Quantum Max Cut on a bipartite graph with 11 vertices and 14 edges

On 11 qubits, hᵢⱼ = (1 − SWAPᵢⱼ)/2 projects on a singlet. Bound the top eigenvalue λ of Σ hᵢⱼ over the 14 edges 1–2, 1–6, 2–3, 3–4, 4–5, 5–6, 5–8, 6–7, 6–11, 7–8, 8–9, 8–11, 9–10, 10–11.

Bounds are rounded outwards (lower ones down, upper ones up). Percentages come from the printed bounds, and the share of λ that the matching achieves is rounded down.

Any state's score bounds λ from below. A maximum cut, {1,3,5,7,9,11} | {2,4,6,8,10}, takes every edge, and scores 14/2 as a product state. Singlets on the matching 2–3, 4–5, 6–11, 7–8, 9–10 leave 1/4 on the other edges, and score 5 + 9/4 = 7.25.

From above, a star of d edges has Σh ≤ (d+1)/2, so the positive parts of 2⟨h⟩ − 1 form a fractional matching. Its dual, yᵢ + yⱼ ≥ 1 with y = 1 on {2,4,6,8,10} (0 elsewhere), gives λ ≤ (14 + 5)/2 = 9.5.

Squares of Hermitian operators are nonnegative, and expand by h² = h and {hᵢⱼ, hᵢₖ} = (hᵢⱼ + hᵢₖ − hⱼₖ)/2.
  (3 − 2(h₁,₂ + h₂,₃))² = 9 − 6(h₁,₂ + h₂,₃) − 2h₁,₃, weight 5
  (3 − 2(h₃,₄ + h₄,₅))² = 9 − 6(h₃,₄ + h₄,₅) − 2h₃,₅, weight 5
  (5 − 2(h₁,₆ + h₅,₆ + h₆,₇ + h₆,₁₁))² = 25 − 10(h₁,₆ + h₅,₆ + h₆,₇ + h₆,₁₁) − 2(h₁,₅ + h₁,₇ + h₁,₁₁ + h₅,₇ + h₅,₁₁ + h₇,₁₁), weight 3
  (5 − 2(h₅,₈ + h₇,₈ + h₈,₉ + h₈,₁₁))² = 25 − 10(h₅,₈ + h₇,₈ + h₈,₉ + h₈,₁₁) − 2(h₅,₇ + h₅,₉ + h₅,₁₁ + h₇,₉ + h₇,₁₁ + h₉,₁₁), weight 3
  (3 − 2(h₉,₁₀ + h₁₀,₁₁))² = 9 − 6(h₉,₁₀ + h₁₀,₁₁) − 2h₉,₁₁, weight 5
The weighted sum is ≥ 0, with constant 5×9 + 5×9 + 3×25 + 3×25 + 5×9 = 285. Dropping non-edges, each coefficient of −h should reach 30:
  1–2: 5×6 = 30
  1–6: 3×10 = 30
  2–3: 5×6 = 30
  3–4: 5×6 = 30
  4–5: 5×6 = 30
  5–6: 3×10 = 30
  5–8: 3×10 = 30
  6–7: 3×10 = 30
  6–11: 3×10 = 30
  7–8: 3×10 = 30
  8–9: 3×10 = 30
  8–11: 3×10 = 30
  9–10: 5×6 = 30
  10–11: 5×6 = 30
So λ ≤ 285/30 = 9.5.

Diagonalization certifies 9.10226 ≤ λ ≤ 9.10227. Measured from the lower end, the stars are 4.4% off and these squares 4.4%. At level k of a hierarchy, a semidefinite program finds the best sum of squares of degree-k polynomials in Paulis or swaps:
  Pauli level 1 (55 moments): λ ≤ 14.0001, 54% off
  swap level 1 (1045 moments, 0.4 s): λ ≤ 9.1833, 0.89% off
  Pauli level 2 (1045 moments, 0.6 s): λ ≤ 9.1302, 0.31% off
  swap level 1 plus products of two edges (2946 moments, 12 s): λ ≤ 9.10289, 0.0069% off

Uncertified ⟨h⟩ at swap level 1 (in brackets, the top eigenstate): 0.77 (0.78) on 1–2, 0.58 (0.56) on 1–6, 0.67 (0.66) on 2–3, 0.73 (0.73) on 3–4, 0.70 (0.67) on 4–5, 0.59 (0.59) on 5–6, 0.57 (0.56) on 5–8, 0.67 (0.66) on 6–7, 0.58 (0.57) on 6–11, 0.64 (0.64) on 7–8, 0.61 (0.60) on 8–9, 0.61 (0.62) on 8–11, 0.78 (0.79) on 9–10, 0.68 (0.67) on 10–11.

By the printed squares alone, the matching achieves 7.25/9.5 ≥ 76.3% of λ.